Six-state clock model on the oblique lattice, with J₁, J₂, J₃ and J₅

The infinite oblique lattice consists of the integer points (x, y), with metric R² = 3x² + 2xy + 4y². Each site has an angle φ that is a multiple of 60°, and H = Σ 2J cos(φᵢ − φⱼ), counting each pair once, with couplings labelled by symmetry class.

class | R² | example | pairs per site
1 | 3 | (0,0) to (1,0) | 1
2 | 4 | (0,0) to (0,1) | 1
3 | 5 | (1,0) to (0,1) | 1
5 | 12 | (2,0) to (0,1), no site at its midpoint | 1

Bound the ground-state energy per site, E₀, for (J₁, J₂, J₃, J₅) = (3, 1, 2, 1), (20, −8, −3, 5), (8, −7, −3, 5) and (−3, −2, 1, 1).

With spatial averages C = ⟨2cos(φᵢ − φⱼ)⟩, the energy per site is E = J₁C₁ + J₂C₂ + J₃C₃ + J₅C₅. An inequality that holds in every state of a small cluster can be averaged over all the cluster's symmetry images. That makes it a linear constraint on these moments in any configuration, periodic or not. Below, a, b, c, … are the values on a cluster's sites, in order, and brackets give the classes of their pairs. Each step adds a constraint that the last optimum violates, and minimizes E again. The steps were picked from a wider search, with the final certificate known.

For (3, 1, 2, 1), E = 3C₁ + C₂ + 2C₃ + C₅. Term by term, E ≥ −14 at the moments (C₁, C₂, C₃, C₅) = (−2, −2, −2, −2).
On the triangle a (0,0), b (1,0), c (0,1) [ab in class 1; ac in 2; bc in 3], with [ab] for 2cos(a − b), 2[ab] + [ac] + [bc] ≥ −4 in all 6³ states, so L₁ = 4 + 2C₁ + C₂ + C₃ ≥ 0. It was −4 at the last optimum; now linear programming gives E ≥ −10 at (−2, 2, −2, −2).
On the triangle a (1,0), b (2,0), c (0,1) [ab in 1; ac in 3; bc in 5], [ab] + [ac] + 2[bc] ≥ −4 in all 6³ states, so L₂ = 4 + C₁ + C₃ + 2C₅ ≥ 0. It was −4; now E ≥ −8 at (−2, 2, −2, 0).
On the sites of L₂, [ab] + 2[ac] + [bc] ≥ −4 in all 6³ states, so L₃ = 4 + C₁ + 2C₃ + C₅ ≥ 0. It was −2; now E ≥ −22/3 at (−2, 2/3, −2/3, −2/3).
On the sites of L₂, 2[ab] + [ac] + [bc] ≥ −4 in all 6³ states, so L₄ = 4 + 2C₁ + C₃ + C₅ ≥ 0. It was −4/3; now E ≥ −7 at (−1, −1, −1, −1).
On the parallelogram a (0,0), b (1,0), c (−1,1), d (0,1) [ab, cd in 1; ad in 2; ac, bd in 3; bc in 5], 3[ab] + 3[ac] + 2[ad] + 4[bc] + 3[bd] + 3[cd] ≥ −12 in all 6⁴ states, so L₅ = 6 + 3C₁ + C₂ + 3C₃ + 2C₅ ≥ 0. It was −3; now E ≥ −6 at (−2, −2, 2, −2).
The certificate is E + 6 = (1/2)L₁ + (1/2)L₅ + (1/2)(2 + C₁), in which no term is negative. From above, a search of periodic cells suggests φ = 300° where x + y ≡ 0 mod 2; otherwise φ = 120° (2-site cell). Per cell 2cos(φᵢ − φⱼ) sums to −4 over 2, −4 over 2, 4 over 2 and −4 over 2 pairs, which matches the optimum, so E₀ = −6.
Relative to the ordering energy (a uniformly random configuration’s energy minus this one’s), 6, the gap went 133%, 67%, 33%, 22%, 17%, 0, and dropping one constraint reopens it to 22% (L₁) or 17% (L₅). For general couplings the multipliers are (2J₃ − 3J₅)/2 on L₁, J₅/2 on L₅, (2J₁ − 4J₃ + 3J₅)/2 on (2 + C₁) and J₂ − J₃ + J₅ on (2 + C₂). Varying J₃ alone, the proof holds for 3/2 ≤ J₃ ≤ 2. Above 2 the structure is beaten by φ = 300° where x ≡ 0 mod 2; otherwise φ = 120° (2-site cell), with moments (−2, 2, −2, 2).

For (20, −8, −3, 5), E = 20C₁ − 8C₂ − 3C₃ + 5C₅. With L₁ to L₅, E ≥ −72 at (−2, 2, 2, −2).
On the sites of L₁, 2[ab] − [ac] − [bc] ≥ −4 in all 6³ states, so L₆ = 4 + 2C₁ − C₂ − C₃ ≥ 0. It was −4; now E ≥ −224/5 at (−6/5, 2, −2/5, −6/5).
On the sites of L₁, [ab] − 2[ac] − [bc] ≥ −4 in all 6³ states, so L₇ = 4 + C₁ − 2C₂ − C₃ ≥ 0. It was −4/5; now E ≥ −44 at (−4/3, 4/3, 0, −4/3).
On the sites of L₅, 4[ab] − [ac] − 6[ad] + 2[bc] − [bd] + 4[cd] ≥ −20 in all 6⁴ states, so L₈ = 10 + 4C₁ − 3C₂ − C₃ + C₅ ≥ 0. It was −2/3; now E ≥ −304/7 at (−10/7, 6/7, 2/7, −10/7).
On the sites of L₅, 4[ab] + [ac] − 2[ad] + 6[bc] + [bd] + 4[cd] ≥ −20 in all 6⁴ states, so L₉ = 10 + 4C₁ − C₂ + C₃ + 3C₅ ≥ 0. It was −4/7; now E ≥ −43 at (−3/2, 1, 0, −1).
The certificate is E + 43 = 2L₄ + 5L₆ + (3/4)L₈ + (3/4)L₉. Take φ = 300° where x − 2y ≡ 0, 5 mod 12; φ = 240° for 3, 10; φ = 180° for 1, 8; φ = 120° for 6, 11; φ = 60° for 4, 9; otherwise φ = 0° (12-site cell). Per cell 2cos(φᵢ − φⱼ) sums to −18 over 12, 12 over 12, 0 over 12 and −12 over 12 pairs, which matches the optimum, so E₀ = −43.
Relative to the ordering energy, 43, the gap went 67%, 4.2%, 2.3%, 1.0%, 0, and dropping one constraint reopens it to 0.93% (L₄), 15% (L₆), 1.0% (L₈) or 1.0% (L₉). As C₂ = 1 + L₆ − (3/4)L₈ + (1/4)L₉, any configuration within ε of E₀ has 1 − ε ≤ C₂ ≤ 1 + (1/3)ε.

For (8, −7, −3, 5), E = 8C₁ − 7C₂ − 3C₃ + 5C₅. With L₁ to L₉, E ≥ −28 at (−1, 1, 1, −2).
The certificate is E + 28 = (3/2)L₂ + 2L₆ + (5/2)L₇ + 2(2 + C₅). Take φ = 300° where 2x + y ≡ 0 mod 6; φ = 240° for 1; φ = 180° for 2; φ = 120° for 3; φ = 60° for 4; otherwise φ = 0° (6-site cell). Per cell 2cos(φᵢ − φⱼ) sums to −6 over 6, 6 over 6, 6 over 6 and −12 over 6 pairs, which matches the optimum, so E₀ = −28.
Relative to the ordering energy, 28, dropping one constraint reopens the gap to 1.4% (L₆) or 7.1% (L₇). Dropping just L₂ costs nothing. The simpler choice of φ = 300° where x + y ≡ 0 mod 2; otherwise φ = 120° (2-site cell) has moments (−2, −2, 2, −2), so the certificate's nonzero term is L₇ = 4, and it lies (5/2)·4 = 10 above the lower bound.

For (−3, −2, 1, 1), E = −3C₁ − 2C₂ + C₃ + C₅. With L₁ to L₉, E ≥ −14 at (2, 2, −2, −2).
On the sites of L₁, −2[ab] − [ac] + [bc] ≥ −4 in all 6³ states, so L₁₀ = 4 − 2C₁ − C₂ + C₃ ≥ 0. It was −4; now E ≥ −10 at (2, 2, 2, −2).
On the sites of L₂, −[ab] − [ac] + 2[bc] ≥ −4 in all 6³ states, so L₁₁ = 4 − C₁ − C₃ + 2C₅ ≥ 0. It was −4; now E ≥ −26/3 at (2/3, 2, −2/3, −2).
On the sites of L₁, −[ab] − 2[ac] + [bc] ≥ −4 in all 6³ states, so L₁₂ = 4 − C₁ − 2C₂ + C₃ ≥ 0. It was −4/3; now E ≥ −8 at (2, 2, 2, 0).
The certificate is E + 8 = L₁₀ + (1/2)L₁₁ + (1/2)L₁₂. Take φ = 300° where x − y ≡ 0 mod 6; φ = 240° for 1; φ = 180° for 2; φ = 120° for 3; φ = 60° for 4; otherwise φ = 0° (6-site cell). Per cell 2cos(φᵢ − φⱼ) sums to 6 over 6, 6 over 6, −6 over 6 and −12 over 6 pairs, and the moments are (1, 1, −1, −2), so E₀ = −8.
Relative to the ordering energy, 8, the gap went 75%, 25%, 8.3%, 0, and dropping one constraint reopens it to 25% (L₁₀), 25% (L₁₁) or 8.3% (L₁₂). The simpler choice of φ = 300° where y ≡ 0 mod 2; otherwise φ = 120° (2-site cell) has moments (2, −2, −2, −2), so the certificate's nonzero term is L₁₂ = 4, and it lies (1/2)·4 = 2 above the lower bound.

The searches whose results were kept took 0.4 s.